The curvature of the energy in N for the Bose–Hubbard model on a square antiprism

The bonds ⟨ij⟩ are 1–2, 1–3, 1–7, 1–8, 2–3, 2–4, 2–8, 3–4, 3–5, 4–5, 4–6, 5–6, 5–7, 6–7, 6–8, 7–8. N bosons have H = −Σ t(bᵢ†bⱼ + bⱼ†bᵢ) + Σ U nᵢ(nᵢ − 1)/2. With E(N) the lowest eigenvalue, is G = E(N + 1) + E(N − 1) − 2E(N) positive?
  N = 2; t = 1; U = 3

Bounds are rounded outwards (lower ones down, upper ones up). Percentages come from the rounded numbers as printed.

Take N = 1. Use the symmetric wavefunction ψ of the N positions, labelled by the sites' occupations. A hop from a site with n bosons then carries a factor n. No off-diagonal element is positive, so by Perron–Frobenius some ground state is nonnegative and has every symmetry. Up to the site permutations (1 2 3 4 5 6 7 8) and (1 3)(4 8)(5 7), the amplitudes (with their weights) are ψ₁ on 10000000 (8). The weight w counts the configurations that share an amplitude, times N!/Π nᵢ!. H is symmetric for the squared norm Σ wψ², and ⟨H⟩ = Σ wψ(Hψ)/Σ wψ². On the amplitudes, H acts as
  (Hψ)₁ = −4ψ₁
So E(1) = −4.

Take N = 2. The amplitudes (with their weights) are ψ₁ on 20000000 (8), ψ₂ on 11000000 (16), ψ₃ on 10100000 (16), ψ₄ on 10010000 (16), ψ₅ on 10001000 (8). Now
  (Hψ)₁ = 3ψ₁ − 4ψ₂ − 4ψ₃
  (Hψ)₂ = −2ψ₁ − 2ψ₂ − 2ψ₃ − 2ψ₄
  (Hψ)₃ = −2ψ₁ − 2ψ₂ − 2ψ₄ − 2ψ₅
  (Hψ)₄ = −2ψ₂ − 2ψ₃ − 2ψ₄ − 2ψ₅
  (Hψ)₅ = −4ψ₃ − 4ψ₄
For any positive ψ, the lowest level is a weighted average of the entry-by-entry ratios Hψ/ψ, as the overlap of ψ with that nonnegative ground state shows. So the least ratio is a lower bound (Barta), while ⟨H⟩ is an upper bound. ψ = (12, 16, 16, 17, 17) gives Hψ = (−92, −122, −124, −132, −132), with ratios of about −7.67, −7.625, −7.75, −7.76, −7.76. The least gives E(2) ≥ −132/17 ≥ −7.7648, and ⟨H⟩ = (−8832 − 31232 − 31744 − 35904 − 17952)/(1152 + 4096 + 4096 + 4624 + 2312) = −1428/185 ≤ −7.7189.

Take N = 3. The amplitudes (with their weights) are ψ₁ on 30000000 (8), ψ₂ on 21000000 (48), ψ₃ on 20100000 (48), ψ₄ on 20010000 (48), ψ₅ on 20001000 (24), ψ₆ on 11100000 (48), ψ₇ on 11010000 (96), ψ₈ on 11001000 (96), ψ₉ on 10101000 (48), ψ₁₀ on 10100100 (48). Now
  (Hψ)₁ = 9ψ₁ − 6ψ₂ − 6ψ₃
  (Hψ)₂ = −ψ₁ − ψ₃ − ψ₄ − 4ψ₆ − 2ψ₇
  (Hψ)₃ = −ψ₁ − ψ₂ + ψ₃ − ψ₄ − ψ₅ − 2ψ₆ − 2ψ₇ − 2ψ₉
  (Hψ)₄ = −ψ₂ − ψ₃ + 2ψ₄ − ψ₅ − 4ψ₇ − 2ψ₈ − 2ψ₁₀
  (Hψ)₅ = −2ψ₃ − 2ψ₄ + 3ψ₅ − 4ψ₈ − 4ψ₉
  (Hψ)₆ = −4ψ₂ − 2ψ₃ − 4ψ₇ − 2ψ₈
  (Hψ)₇ = −ψ₂ − ψ₃ − 2ψ₄ − 2ψ₆ − ψ₇ − 3ψ₈ − ψ₉ − ψ₁₀
  (Hψ)₈ = −ψ₄ − ψ₅ − ψ₆ − 3ψ₇ − 3ψ₈ − ψ₉ − 2ψ₁₀
  (Hψ)₉ = −2ψ₃ − 2ψ₅ − 2ψ₇ − 2ψ₈ − 2ψ₉ − 2ψ₁₀
  (Hψ)₁₀ = −2ψ₄ − 2ψ₇ − 4ψ₈ − 2ψ₉ − 2ψ₁₀
ψ = (13, 21, 22, 24, 25, 28, 30, 32, 31, 33) gives Hψ = (−141, −231, −239, −270, −269, −312, −337, −360, −346, −364), with ratios of about −10.85, −11, −10.86, −11.25, −10.76, −11.14, −11.23, −11.25, −11.16, −11.03. The least gives E(3) ≥ −45/4 = −11.25, and ⟨H⟩ = (−14664 − 232848 − 252384 − 311040 − 161400 − 419328 − 970560 − 1105920 − 514848 − 576576)/(1352 + 21168 + 23232 + 27648 + 15000 + 37632 + 86400 + 98304 + 46128 + 52272) ≤ −11.1443.

Hence G ≥ −11.25 − 4 − 2·(−7.7189) = 0.1878 and G ≤ −11.1443 − 4 − 2·(−7.7648) = 0.3853, a range of 67% of the uncertified numerical value 0.293. So G > 0, and at any chemical potential μ strictly between −3.7189 and −3.5311, E − μN is lower at N = 2 than at 1 or 3.